Weighted Anderson clusters for the spin-½ Heisenberg double sawtooth chain

Each cell n ∈ ℤ has spins aₙ, bₙ and cₙ of length ½ (ħ = 1), and

H = Σₙ [aₙ·bₙ + aₙ·cₙ + bₙ·aₙ₊₁ + cₙ·aₙ₊₁ + 0.5 aₙ·aₙ₊₁].

Bound the ground-state energy per cell, e, by sharing each coupling among its copies in a finite cluster, equally and then optimally.

Gaps come from the printed, rounded bounds.

If the translates of K add up to H, then e is at least K's lowest level. All bounds are verified and rounded outwards. On the consecutive sites a₁, b₁, c₁, a₂ (written a₁…a₂), equal shares give

K = a₁·b₁ + a₁·c₁ + b₁·a₂ + c₁·a₂ + (1/2) a₁·a₂.

For total spin 0, with a₁ + b₁ of length 0 or 1, the matrix is [[−3/2, −3√3/8], [−3√3/8, −3/4]]. The sectors of K begin at −1.875 for total spin 0 (2 multiplets), −0.875 for 1 (3) and 1.125 for 2 (1). So e ≥ −1.875.

On a₁…c₂, equal shares give

K = (1/2) (a₁·b₁ + a₂·b₂ + a₁·c₁ + a₂·c₂ + a₁·a₂) + b₁·a₂ + c₁·a₂.

The sectors of K begin at −1.375 for total spin 0 (5 multiplets), −1.5032 for 1 (9), −1.046 for 2 (5) and 1.125 for 3 (1). So e ≥ −1.504.

The lowest multiplet has ⟨a₁·b₁⟩ = −0.49 and ⟨a₂·b₂⟩ = −0.25; ⟨a₁·c₁⟩ = −0.49 and ⟨a₂·c₂⟩ = −0.25. To first order, moving part of a positive coupling to a copy with a higher mean raises the level. Optimizing and rounding gives

K = 0.2 a₁·b₁ + 0.8 a₂·b₂ + 0.2 a₁·c₁ + 0.8 a₂·c₂ + b₁·a₂ + c₁·a₂ + 0.5 a₁·a₂.

The sectors of K begin at −1.075 for total spin 0, −1.400 for 1, −1.362 for 2 and 1.125 for 3. So e ≥ −1.400. This cluster's −1.394 in the table below uses the shares before rounding.

Matrix-product states of bond dimension χ give e ≤ −1.260 (χ = 2), −1.3663 (χ = 4) and −1.3673 (χ = 8 to 48). For 14 of the 28 clusters tried, picked by their results, the table has the lower bound with equal shares, that level's total spin, and the bound with optimized shares. A gap is the distance to −1.3673 as a fraction of |e| ≈ 1.3673.

cluster | spins | states | equal shares | total spin | gap | optimized | gap | time
a₁…a₂ | 4 | 16 | −1.875 | 0 | 37% | −1.875 | 37% | 0.01 s
a₁…b₂ | 5 | 32 | −1.714 | ½ | 25% | −1.708 | 25% | 0.01 s
a₁…c₂ | 6 | 64 | −1.504 | 1 | 10% | −1.394 | 2.0% | 0.02 s
a₁…a₃ | 7 | 128 | −1.591 | ½ | 16% | −1.388 | 1.5% | 0.04 s
a₁…b₃ | 8 | 256 | −1.534 | 1 | 12% | −1.387 | 1.4% | 0.1 s
a₁…c₃ | 9 | 512 | −1.467 | 3/2 | 7.3% | −1.380 | 0.93% | 0.2 s
a₁…a₄ | 10 | 1024 | −1.513 | 1 | 11% | −1.3737 | 0.47% | 0.4 s
b₁…b₄ | 10 | 1024 | −1.439 | 2 | 5.2% | −1.380 | 0.93% | 0.4 s
c₁…c₄ | 10 | 1024 | −1.439 | 2 | 5.2% | −1.380 | 0.93% | 0.4 s
a₁…b₄ | 11 | 2048 | −1.479 | 3/2 | 8.2% | −1.3736 | 0.46% | 1 s
b₁…c₄ | 11 | 2048 | −1.390 | 5/2 | 1.7% | −1.378 | 0.78% | 0.7 s
a₁…c₄ | 12 | 4096 | −1.440 | 2 | 5.3% | −1.3731 | 0.42% | 3 s
a₁…a₅ | 13 | 8192 | −1.47601 | 3/2 | 8.0% | −1.3706 | 0.24% | 5 s
a₁…b₅ | 14 | 16384 | −1.451 | 2 | 6.1% | −1.3706 | 0.24% | 14 s

So −1.3706 ≤ e ≤ −1.3673. The lower bound comes from the row a₁…a₅, by a separate certificate that is not printed. Optimized, a₁…a₃ already beats the −1.390 of eleven spins with equal shares. The cluster b₁…b₄, which cuts a₁·b₁, a₁·c₁, a₁·a₂ on the left and a₄·c₄, b₄·a₅, a₄·a₅ on the right, leaves an optimized gap of 0.0127, which is 2.0 times the 0.0064 of a₁…a₄, which cuts b₀·a₁, c₀·a₁, a₀·a₁ on the left and a₄·b₄, a₄·c₄, a₄·a₅ on the right. On a₁…b₄ optimizing gains 0.1054. With the rest kept equal, reweighting aₙ·bₙ, aₙ·cₙ, bₙ·aₙ₊₁ and cₙ·aₙ₊₁ alone recovers 99% of the unrounded gain; aₙ·aₙ₊₁ alone, 3% (separate gains need not add up).

On a₁…b₅, the rounded shares below, listed from left to right, prove e ≥ −1.379. This cluster's −1.3706 in the table above uses the shares before rounding. At the optimum, some state of the lowest level gives all copies of a term one mean. The means are uncertified.

term | copies' means at equal shares | new shares | common mean at the optimum | trial state
aₙ·bₙ | −0.44, −0.29, −0.30, −0.30, −0.40 | 0.04, 0.29, 0.42, 0.25, 0 | −0.364 | −0.362
aₙ·cₙ | −0.55, −0.35, −0.36, −0.36 | 0.04, 0.29, 0.42, 0.25 | −0.364 | −0.362
bₙ·aₙ₊₁ | −0.41, −0.40, −0.40, −0.44 | 0.25, 0.42, 0.29, 0.04 | −0.364 | −0.362
cₙ·aₙ₊₁ | −0.34, −0.37, −0.36, −0.39 | 0.25, 0.42, 0.29, 0.04 | −0.364 | −0.362
aₙ·aₙ₊₁ | 0.20, 0.15, 0.15, 0.16 | 0.13, 0.12, 0.12, 0.13 | 0.169 | 0.163

Periodic rings have the uncertified energies per cell −1.3687 for 3 cells (inside [−1.3706, −1.3673]), −1.3676 for 4 (inside) and −1.367349 for 5 (inside).

With coupling J on aₙ·aₙ₊₁, the cluster a₁…c₂ has these rounded best shares. The upper bounds use χ ≤ 16.

J | equal-share bound | shares of aₙ·bₙ | aₙ·cₙ | e ≥ | e ≤
0.25 | −1.564 | 0.1, 0.9 | 0.1, 0.9 | −1.444 | −1.409
0.75 | −1.445 | 0.26, 0.74 | 0.26, 0.74 | −1.364 | −1.328
1 | −1.391 | 0.36, 0.64 | 0.36, 0.64 | −1.340 | −1.293
1.5 | −1.432 | 0.6, 0.4 | 0.6, 0.4 | −1.364 | −1.243